Ising model on the bcc lattice, with J₁, J₂ and h

The infinite bcc lattice consists of the integer points (x, y, z) with all three coordinates even or all odd, with metric R² = x² + y² + z². Each site has a spin σ = ±1, and H = Σ J σᵢσⱼ − Σ h σᵢ, counting each pair once, with couplings labelled by symmetry class.

class | R² | example | pairs per site
1 | 3 | (0,0,0) to (1,1,1) | 4
2 | 4 | (0,0,0) to (2,0,0) | 3

Bound the ground-state energy per site, E₀, for (J₁, J₂, h) = (1, 1, 13), (4, 3, 1) and (−3, 1, 1).

With spatial averages M = ⟨σ⟩ and C = ⟨σᵢσⱼ⟩, the energy per site is E = 4J₁C₁ + 3J₂C₂ − hM. An inequality that holds in every state of a small cluster can be averaged over all the cluster's symmetry images. That makes it a linear constraint on these moments in any configuration, periodic or not. Below, a, b, c, … are the values on a cluster's sites, in order, and brackets give the classes of their pairs. Each step adds a constraint that the last optimum violates, and minimizes E again. The steps were picked from a wider search, with the final certificate known.

For (1, 1, 13), E = −13M + 4C₁ + 3C₂. Term by term, E ≥ −20 at the moments (M, C₁, C₂) = (1, −1, −1).
On the pair a (0,0,0), b (1,1,1) [in class 1], L₁ = ⟨(1−a)(1−b)⟩ = 1 − 2M + C₁ ≥ 0. It was −2 at the last optimum; now linear programming gives E ≥ −12 at (1, 1, −1).
On (0,0,0), (2,0,0) [in class 2], L₂ = ⟨(1−a)(1−b)⟩ = 1 − 2M + C₂ ≥ 0. It was −2; now E ≥ −7 at (0, −1, −1).
On the triangle a (0,0,0), b (2,0,0), c (1,1,1) [ac, bc in class 1; ab in 2], ⟨(a+b+c)²⟩ = 3 + 4C₁ + 2C₂ ≥ 1, as the sum is odd, so L₃ = 1 + 2C₁ + C₂ ≥ 0. It was −2; now E ≥ −20/3 at (1/3, −1/3, −1/3).
On the tetrahedron a (0,0,0), b (2,0,0), c (1,−1,1), d (1,1,1) [ac, ad, bc, bd in 1; ab, cd in 2], ⟨(a+b+c+d−1)²⟩ = 5 − 8M + 8C₁ + 4C₂ ≥ 1, so L₄ = 1 − 2M + 2C₁ + C₂ ≥ 0. It was −2/3; now E ≥ −13/2 at (1/2, 0, 0).
The certificate is E + 13/2 = (7/2)L₁ + (11/4)L₂ + (1/4)L₄, in which no term is negative. From above, a search of periodic cells suggests σ = −1 only where x + y + z ≡ 0 mod 4 (4-site cell, D0₃ order). Per cell 8 of 16 and 6 of 12 pairs are antiparallel, which matches the optimum, so E₀ = −13/2.
Relative to the ordering energy (a uniformly random configuration’s energy minus this one’s), 13/2, the gap went 208%, 85%, 7.7%, 2.6%, 0, and dropping one constraint reopens it to 54% (L₁), 85% (L₂) or 2.6% (L₄). For general couplings the multipliers are (h − 6J₂)/2 on L₁, (6J₂ + h − 8J₁)/4 on L₂ and (8J₁ + 6J₂ − h)/4 on L₄. Varying h alone, the proof holds for 6 ≤ h ≤ 14. Below 6 the structure is beaten by σ = −1 only where x + y + z ≡ 0, 1 mod 4 (4-site cell, B32 order), with moments (0, 0, −1). Above 14 it is beaten by σ = +1 everywhere, with moments (1, 1, 1).

For (4, 3, 1), E = −M + 16C₁ + 9C₂. With L₁ to L₄, E ≥ −9 at (0, 0, −1).
The certificate is E + 9 = (15/2)L₃ + (1/2)L₄ + (1 + C₂). Take σ = −1 only where x + y + z ≡ 0, 1 mod 4 (4-site cell, B32 order). Per cell 8 of 16 and 12 of 12 pairs are antiparallel, which matches the optimum, so E₀ = −9.
Relative to the ordering energy, 9, dropping one constraint reopens the gap to 167% (L₃). Dropping just L₄ costs nothing. The simpler choice of σ = −1 only where x ≡ 0 mod 2 (2-site cell, B2 order) has moments (0, −1, 1), so the certificate's nonzero term is 1 + C₂ = 2, and it lies 2 above the lower bound.

For (−3, 1, 1), E = −M − 12C₁ + 3C₂. With L₁ to L₄, E ≥ −15 at (0, 1, −1).
On the sites of L₃, (a+b−c)² ≥ 1 gives L₅ = 1 − 2C₁ + C₂ ≥ 0. It was −2; now E ≥ −10 at (1, 1, 1).
The certificate is E + 10 = (1/2)L₂ + (5/2)L₅ + 7(1 − C₁). Take σ = +1 everywhere. Per cell 0 of 4 and 0 of 3 pairs are antiparallel, which matches the optimum, so E₀ = −10.
Relative to the ordering energy, 10, the gap went 50%, 0, and dropping one constraint reopens it to 50% (L₅). Dropping just L₂ costs nothing. As M = 1 − (1/2)L₂ + (1/2)L₅ − (1 − C₁), and M ≤ 1 always, any configuration within ε of E₀ has 1 − ε ≤ M ≤ 1.

The searches whose results were kept took 0.8 s.